Sum-rule bounds on the π polarizability of the aniline radical cation

The aniline radical cation, C₆H₇N⁺, is the planar ring C(NH₂)–CH–CH–CH–CH–CH, numbered 1 to 6 in that order, with N7 on C1. The ring atoms lie on a circle in the yz plane, with z pointing from its centre to C1 and numbers increasing from +z towards +y, and outside bonds are radial (120° angles within substituents). Its bonds, and their symmetric copies, are C1–C2 = 1.44, C2–C3 = 1.38, C3–C4 = 1.42, C1–N7 = 1.34, N–H = 1.01 and C–H = 1.09 Å. Ĥ is the Coulomb Hamiltonian of 7 π electrons (42 more are frozen) in 7 orbitals: π₁² π₂² π₃² π₄¹ of Hartree–Fock (ROHF) in cc-pVDZ, and the 3 virtual π combinations closest to the STO-3G space. Its rounded integrals define a finite-basis problem, not the continuum one. Energies are in Eh, with totals counted from E(ROHF) = −285.510 Eh. The spin-averaged Fock levels are π₁ −0.738 (40% on N7), π₂ −0.629 (33% on N7), π₃ −0.541 (26% each on C2 and C6), π₄ −0.357 (37% on C4), π₅ 0.047 (39% on C1), π₆ 0.056 (26% each on C3 and C5) and π₇ 0.257 (17% each on C3 and C5). Percentages are uncertified weights of orbitals on atoms and, below, of vectors in excitations i → a of the ROHF determinant (only the largest are listed).

ψ is the lowest of 404 ²B₁ states (in C₂v). An excited state n, at ω above it, has strength s = |⟨n|Z|ψ⟩|², where Z sums the electrons' coordinates. Bound α_zz = 2Σs/ω, and likewise α_yy, in atomic units, from the sums m_k = Σsωᵏ, which are expectation values in ψ, and a sharp floor under ω. Bounds are rounded outwards. Widths are taken from the printed bounds; other table entries, intermediate steps and diagnostics use unrounded values.

Z takes ψ into 403 excited ²B₁ states, as 38% π₂ → π₄, 21% π₃ → π₆ and 21% π₄ → π₅. The lowest (73% π₂ → π₄) has ω ≥ Δ = 0.138. Both ψ and Δ come from an untimed diagonalization, and are then verified. The sums are m₀ = 8.19352, m₁ = 2.54090, m₂ = 0.927489 and m₃ = 0.396527. Putting every ω at Δ gives Unsöld's α_zz ≤ 2m₀/Δ = 16.387/0.138 ≈ 119. The mean is a₁ = m₁/m₀ = 0.31011, so by convexity α_zz ≥ 16.387/0.31011 ≈ 52.8. With the variance b₁² = m₂/m₀ − a₁² ≈ 0.017029, the worst case is a 2×2 matrix with elements a₁, b₁ and a* that has one level at Δ. That needs a* = 0.138 + 0.017029/(0.31011 − 0.138) ≈ 0.2369, so α_zz ≤ 16.387/(0.31011 − 0.017029/0.2369) ≈ 68.8. From m₃ the true element is a₂ ≈ 0.4704, and 16.387/(0.31011 − 0.017029/0.4704) ≈ 59.8 is a lower bound again. In general the sums through m_2k fix k Lanczos steps, and α_zz = 2m₀/(a₁ − b₁²/(a₂ − b₂²/…)). As the derivatives of 1/ω alternate in sign, this is too low when cut off after a_k (Gauss), and too high when closed by the a* that puts a pole at Δ (Radau):
k | a_k | b_k | a* | α_zz ≥ | ≤ | width/middle
1 | 0.3101 | 0.1305 | 0.2369 | 52.8 | 68.8 | 26%
2 | 0.4704 | 0.2869 | 0.4906 | 59.8 | 64.6 | 7.7%
3 | 0.8499 | 0.3794 | 0.5386 | 61.9 | 63.5 | 2.6%
4 | 0.9343 | 0.4729 | 0.7031 | 62.60 | 63.14 | 0.86%
5 | 0.9952 | 0.4944 | 0.9749 | 62.90 | 63.09 | 0.30%
6 | 1.399 | 0.6163 | 1.033 | 63.012 | 63.070 | 0.092%
7 | 1.490 | 0.7716 | 1.442 | 63.046 | 63.066 | 0.032%
8 | 1.932 | 0.8102 | 1.476 | 63.0588 | 63.0648 | 0.0095%

The 8 steps take 2 ms. At k = 2, Gauss puts the rounded strengths 6.241 at 0.237 and 1.953 at 0.543, and Radau 2.106 at 0.138, 5.783 at 0.348 and 0.305 at 0.785. The uncertified spectrum's main lines are 1.35 at 0.138 (73% π₂ → π₄), 3.21 at 0.247 (61% π₄ → π₅) and 1.47 at 0.386 (26% π₂ → π₅). Radau's pole at Δ gives 47% of its bound, and the real level 31% of α_zz. The upper side has 32% of the unrounded slack. The oscillator strengths sum to 2m₁ = 5.08, against 7 active electrons.

Y takes ψ into 380 excited ²A₂ states, as 51% π₃ → π₅, 26% π₄ → π₆ and 6.7% π₂ → π₆. The lowest (86% π₃ → π₄) has ω ≥ Δ = 0.074. Here m₀ = 3.397, so α_yy ≤ 6.795/0.074 ≈ 91.9, and then:
k | a_k | b_k | a* | α_yy ≥ | ≤ | width/middle
1 | 0.4085 | 0.09834 | 0.1029 | 16.6 | 21.7 | 27%
2 | 0.5752 | 0.3421 | 0.3218 | 17.3 | 18.8 | 8.3%
3 | 0.7463 | 0.4317 | 0.5131 | 17.63 | 18.24 | 3.4%
4 | 0.9286 | 0.5698 | 0.8554 | 17.80 | 18.13 | 1.8%
5 | 1.146 | 0.5563 | 1.139 | 17.96 | 18.11 | 0.83%
6 | 1.562 | 0.6791 | 1.165 | 18.050 | 18.102 | 0.29%

By each table's last row, the difference α_zz − α_yy lies in [44.9568, 45.0148], and its sign is settled at k = 1. At a frequency ν < 0.138, 2/ω becomes 1/(ω − ν) + 1/(ω + ν). At k = 8, the ν² coefficient of α_zz lies in [1558.0, 1562.6], and α_zz(ν) in:
ν | k = 1 | k = 2 | k = 8
0.041 | [53.7, 73.3] | [61.4, 68.0] | [65.864, 65.881]
0.083 | [56.9, 94.5] | [67.3, 83.9] | [78.09, 78.25]
0.12 | [62.1, 205.6] | [78.3, 163.7] | [129.4, 133.5]